The first heavy-hole miniband of a GaAs/AlGaAs superlattice with five layers in 6.7 nm

At zero in-plane momentum, a heavy hole's envelope u(z) has H = −(d/dz) p (d/dz) + V, with p = (38.1/m) meV nm² for a relative mass m. These model layers repeat without end:

layer | material | d (nm) | V (meV) | m
1 | Al0.4Ga0.6As | 1 | 200 | 0.39
2 | GaAs | 1.5 | 0 | 0.35
3 | Al0.1Ga0.9As | 1 | 50 | 0.36
4 | Al0.2Ga0.8As | 1.2 | 100 | 0.37
5 | Al0.1Ga0.9As | 2 | 50 | 0.36

Enclose miniband 1 for all Bloch vectors, in meV.

All bounds are rounded outwards (lower ones down, upper ones up). Widths, gaps and percentages come from the printed bounds.

A free (Neumann) cut lets u jump, so it can only lower the levels. A hard (Dirichlet) one forces u = 0, and can only raise them. Neither leaves any dependence on the Bloch vector. Cutting all five interfaces leaves boxes with levels V + p(jπ/d)², from j = 0 if free and j = 1 if hard. Here p ≈ 97.69, 108.86, 105.83, 102.973, 105.83 and pπ²/d² ≈ 964.2, 477.5, 1045, 705.8, 261.1. Rounded outwards, the free levels start 0, 50 and the hard ones 312, 478.

Cutting through the middles of layers 1 and 4 leaves two wells.

between layers | lowest free levels ≥ | lowest hard levels ≤
1 and 4 | 50.3, 167.3 | 101.6, 361.2
4 and 1 | 77.9 | 161.3

Sorted, these put miniband 1 in [50.3, 101.6] and miniband 2 above 77.9, which doesn't separate them.

Each level is certified by a count. A layer's solution with end values u and w gives ⟨H − E⟩ = a(u² + w²) − 2buw, where q = √(|E − V|/p), a = pq cot qd and b = pq/sin qd (hyperbolic if E < V). Adding these forms gives an exact Schur complement, a cyclic matrix in which neighbouring interfaces couple by −b (the last by +b if u is antiperiodic). So the levels below E number Σ ⌊qd/π⌋, over layers with E > V, plus that matrix's negative pivots (Wittrick–Williams).

By Floquet theory the bottom of miniband 1 is the first periodic level. At E = 59.5, with p and q unrounded in the later columns:

layer | E − V | q | qd | a | b
1 | −140.5 | 1.1992 | 1.199 | 140.57 | 77.69
2 | 59.5 | 0.7393 | 1.109 | 40.06 | 89.90
3 | 9.5 | 0.2996 | 0.300 | 102.65 | 107.43
4 | −40.5 | 0.6271 | 0.753 | 101.43 | 78.22
5 | 9.5 | 0.2996 | 0.599 | 46.43 | 56.22

From the interface before layer 1, the diagonal is 187.00, 180.63, 142.71, 204.08, 147.86 and the corner entry −56.22. These rounded entries have pivots 187, 148, 88.2, 73.3, 0.66, of the same signs as the exact ones, so the count is 0 + 0 = 0 and the bottom is above 59.5.

The top of miniband 1 is the first antiperiodic level. At E = 69.6:

layer | E − V | q | qd | a | b
1 | −130.4 | 1.1553 | 1.155 | 137.7249 | 78.9244
2 | 69.6 | 0.7996 | 1.199 | 33.8997 | 93.4112
3 | 19.6 | 0.4303 | 0.430 | 99.2179 | 109.1720
4 | −30.4 | 0.5433 | 0.652 | 97.6396 | 80.0194
5 | 19.6 | 0.4303 | 0.861 | 39.1555 | 60.0624

From the interface before layer 1, the diagonal is 176.8804, 171.6246, 133.1176, 196.8575, 136.7951 and the corner entry 60.0624. These rounded entries have pivots 177, 136, 69.2, 24.5, −0.084, of the same signs as the exact ones, so the count is 0 + 1 = 1 and the top is below 69.6.

Bisecting on the same count gives the levels for each choice of cut:

cut at | bottom ≥ | top ≤ | excess over the last row's width | time
every interface | 0 | 312 | 3008% | –
every barrier | 50.3 | 101.6 | 411% | 0.2 s
middle of layer 1 only | 55.9 | 75.7 | 97% | 79 ms on average
middle of layer 2 only | 49.0 | 96.1 | 369% | –
middle of layer 3 only | 48.2 | 99.1 | 407% | –
middle of layer 4 only | 56.9 | 79.1 | 121% | –
middle of layer 5 only | 59.09 | 69.82 | 6.9% | –
no cut | 59.56 | 69.60 | – | 66 ms

The free cut in layer 1 loses about 3.7 at the bottom. Adding γu² just after it and subtracting γu² just before it changes nothing in the uncut crystal, but makes the bound 58.51 at γ = 22, 59.56 at γ = 44 and 44.43 at γ = 89 meV nm. These γ are chosen from the uncut crystal's edge state, as about half, once and twice its p(du/dz)/u ≈ 44.4 there.

With no cut, the bottom is also at most 59.57 and the top at least 69.59, so the width lies in [10.02, 10.04]. Miniband 2 starts in [100.33, 100.34], so the gap above lies in [30.73, 30.75].